Anderson's cluster bound for the Ising model in a tilted field on the infinite face-centred cubic lattice

Each site is bonded to its twelve nearest neighbours. With Pauli matrices, H = Σ J ZᵢZⱼ − Σ h Xᵢ − Σ b Zᵢ. Enclose the ground-state energy per site, e₀, for
  J = −1; h = 15; b = 1

Bounds are rounded outwards (lower ones down, upper ones up). Percentages come from the rounded numbers as printed.

The lattice contains an octahedron, with bonds 1–2, 1–3, 1–4, 1–5, 2–3, 2–5, 2–6, 3–4, 3–6, 4–5, 4–6, 5–6. Let K be the same model on this cluster, with J = −3; h = 15; b = 1. Its couplings total ΣJ = −36, Σh = 90, Σb = 6, which is what H has for 6 sites, counting half of each bond at a site. The lattice's symmetries reach every site and every bond, so all copies of K add up to a multiple of H. Hence e₀ is at least K's lowest level divided by that number of sites.

No off-diagonal element is positive, so by Perron–Frobenius some ground state is nonnegative and has every symmetry. Up to the site permutations (1 2 3 6 4 5), (1 6) and (1 2 6 4), the amplitudes (with their weights) are ψ₁ on ↑↑↑↑↑↑ (1), ψ₂ on ↓↑↑↑↑↑ (6), ψ₃ on ↓↓↑↑↑↑ (12), ψ₄ on ↓↑↑↑↑↓ (3), ψ₅ on ↓↓↓↑↑↑ (8), ψ₆ on ↓↓↑↓↑↑ (12), ψ₇ on ↓↓↓↓↑↑ (12), ψ₈ on ↓↓↑↓↑↓ (3), ψ₉ on ↓↓↓↓↓↑ (6), ψ₁₀ on ↓↓↓↓↓↓ (1). The weight w counts the configurations that share an amplitude. K is symmetric for the squared norm Σ wψ², and ⟨K⟩ = Σ wψ(Kψ)/Σ wψ². On the amplitudes, K acts as
  (Kψ)₁ = −42ψ₁ − 90ψ₂
  (Kψ)₂ = −15ψ₁ − 16ψ₂ − 60ψ₃ − 15ψ₄
  (Kψ)₃ = −30ψ₂ − 2ψ₃ − 30ψ₅ − 30ψ₆
  (Kψ)₄ = −30ψ₂ + 10ψ₄ − 60ψ₆
  (Kψ)₅ = −45ψ₃ − 45ψ₇
  (Kψ)₆ = −30ψ₃ − 15ψ₄ + 12ψ₆ − 30ψ₇ − 15ψ₈
  (Kψ)₇ = −30ψ₅ − 30ψ₆ + 2ψ₇ − 30ψ₉
  (Kψ)₈ = −60ψ₆ + 14ψ₈ − 30ψ₉
  (Kψ)₉ = −60ψ₇ − 15ψ₈ − 8ψ₉ − 15ψ₁₀
  (Kψ)₁₀ = −90ψ₉ − 30ψ₁₀
For any positive ψ, the lowest level is a weighted average of the entry-by-entry ratios Kψ/ψ, as the overlap of ψ with that nonnegative ground state shows. So the least ratio is a lower bound (Barta). ψ = (93, 53, 37, 32, 32, 27, 29, 25, 33, 47) gives Kψ = (−8676, −4943, −3434, −2890, −2970, −2511, −2702, −2260, −3084, −4380), so e₀ ≥ (−1028/11)/6 = −514/33 ≥ −15.5758.

For an upper bound, give every site the unnormalized amplitudes (4, 3) on ↑, ↓, with ⟨Z⟩ = 7/25 and ⟨X⟩ = 24/25. With 6 bonds per site, e₀ ≤ −6·(7/25)·(7/25) − 15·(24/25) − 7/25 = −15.1504.

Hence −15.5758 ≤ e₀ ≤ −15.1504, a gap of 2.8% of the trial energy's depth below the spectrum's mean (at 0).